A one-dimensional cluster A₂BC with contact forces

The real line holds two bosons A of mass 9, one particle B of mass 1 and a fixed centre C. H = Σpᵢ²/2mᵢ + Σgᵢⱼδ(xᵢ − xⱼ) over six pairs (ħ = 1), where g(AA) = 2, g(AB) = −4, g(AC) = −3 and g(BC) = −2. Is A₂BC stable, and where is the bottom E of its spectrum?

Decimal bounds, including those on the margin of stability, are rounded outwards (lower ones down, upper ones up). Percentages come from the printed bounds.

A pair of reduced mass μ has the cusp exp(−κ|x|), with κ = −μg: κ(AA) = −2 × 9/2 = −9, κ(AB) = 4 × 9/10 = 18/5, κ(AC) = 3 × 9 = 27 and κ(BC) = 2 × 1 = 2. So AB is bound at −½ × 18/5 × 4 = −36/5, AC is bound at −½ × 27 × 3 = −81/2 and BC is bound at −½ × 2 × 2 = −2.

Share each particle's kinetic energy equally among its attractive pairs (two for A, three for B), which then have reduced masses μ(AB) = 18/7, μ(AC) = 18 and μ(BC) = 3. Dropping the AA repulsion leaves E ≥ −Σμg²/2 = −1464/7 ≥ −209.1429.

Barta: E is at least the least Hψ/ψ of any positive ψ. The product ψ of the six cusps cancels every δ, and decays in each gap at the rate a = Σκ of the pairs spanning it. With vᵢ = −∂ᵢ ln ψ/mᵢ, the six orderings up to reflection have
ordering | a | v | Hψ/ψ = −Σ½mv² | probability, rounded to sum to 1
AABC | 108/5, 306/5, 56 | −12/5, −22/5, 26/5, 0 | −648/25 − 2178/25 − 338/25 = −3164/25 | 0.0261
AACB | 108/5, 306/5, 46/5 | −12/5, −22/5, 0, 46/5 | −648/25 − 2178/25 − 1058/25 = −3884/25 | 0.1590
ABAC | 108/5, 118/5, 56 | −12/5, −2, −18/5, 0 | −648/25 − 2 − 1458/25 = −2156/25 | 0.0678
ABCA | 108/5, 118/5, 108/5 | −12/5, −2, 0, 12/5 | −648/25 − 2 − 648/25 = −1346/25 | 0.1756
ACAB | 108/5, 118/5, 46/5 | −12/5, 0, 8/5, 46/5 | −648/25 − 288/25 − 1058/25 = −1994/25 | 0.4124
BAAC | 46/5, 118/5, 56 | −46/5, −8/5, −18/5, 0 | −1058/25 − 288/25 − 1458/25 = −2804/25 | 0.1591
The least value, in AACB, proves E ≥ −3884/25 = −155.3600. The probabilities go as 1/Πa, and averaging with their unrounded values gives E ≤ −94.0449.

The v need not be a gradient. Squaring ∂ᵢ + mᵢvᵢ proves E ≥ −max Σ½mv² whenever the separation speeds of two neighbours, before and after their exchange, add up to at least −2g: −4 for AA, 8 for AB, 6 for AC and 4 for BC. The centre C keeps v = 0. The optimum rounds to this, with v reversed and negated in mirror images.
ordering | v | Σ½mv²
AABC | −2.06, −4.06, 3.3, 0 | 98.7174
AACB | −1.64, −3.64, 0, 7.3 | 98.3714
ABAC | −3.55, −3.46, −2.82, 0 | 98.48285
ABCA | −3.37, −2, 0, 3.18 | 98.61185
ACAB | −2.71, 0, 2.36, 8.99 | 98.5217
BAAC | −9.2, −1.29, −3.29, 0 | 98.5169
In ACAB, for instance, AC has 2.71 + 3.29 = 6 with CAAB, CA has 2.36 + 3.64 = 6 with AACB and AB has 6.63 + 1.37 = 8 with ACBA. Hence E ≥ −98.7174.

For an upper bound, let the rate in a gap depend freely on the two groups that it separates: a = 24.4 for A–ABC, 8.6 for B–A₂C, 55.1 for C–A₂B, 58.3 for A₂–BC and 26.7 for AB–AC.
ordering | probability | v | Σ½mv² | contacts Σga
AABC | 0.0288 | −122/45, −113/30, 3.2, 0 | 102.0 | 48.8 − 233.2 − 110.2 = −294.6
AACB | 0.1846 | −122/45, −113/30, 0, 8.6 | 133.9 | 48.8 − 174.9 − 17.2 = −143.3
ABAC | 0.0629 | −122/45, −2.3, −142/45, 0 | 80.53 | −97.6 − 106.8 − 165.3 = −369.7
ABCA | 0.1421 | −122/45, −2.3, 0, 122/45 | 68.80 | −97.6 − 53.4 − 73.2 = −224.2
ACAB | 0.4031 | −122/45, 0, 181/90, 8.6 | 88.26 | −73.2 − 80.1 − 34.4 = −187.7
BAAC | 0.1785 | −8.6, −181/90, −142/45, 0 | 99.99 | −34.4 + 53.4 − 165.3 = −146.3
The unrounded entries give E ≤ −95.9066, and sums of 3, 8 and 24 such functions, with identical particles told apart and then symmetrized, give −96.0212, −96.5520 and −96.6975 (0.92 s).

Against E ≤ −96.6975, relative gaps are 116% for shared kinetic energy, 61% for Barta and 1.9% for the unrounded v, whose bound is −98.4994 (10 ms). Dropping the AA repulsion lowers that to −120.855. Uncertified, the optimum's multipliers (and the trial state) give probability 0.378 (0.394) to ACAB, 0.240 (0.205) to AACB and 0.183 (0.172) to BAAC, the trial state's three likeliest orderings, while ⟨δ⟩ is 7.98 (9.45) for AA, 6.95 (6.74) for AB, 23.85 (24.08) for AC and 7.13 (6.99) for BC.

The same bound on the fragments gives thresholds of at least −60.8400 for B + A₂C, at least −56.8157 for A + ABC, −477/10 for AB + AC, at least −19.2358 for C + A₂B and −2 for A₂ + BC. So A₂BC is stable, by at least 35.8575, or about 37% of |E|.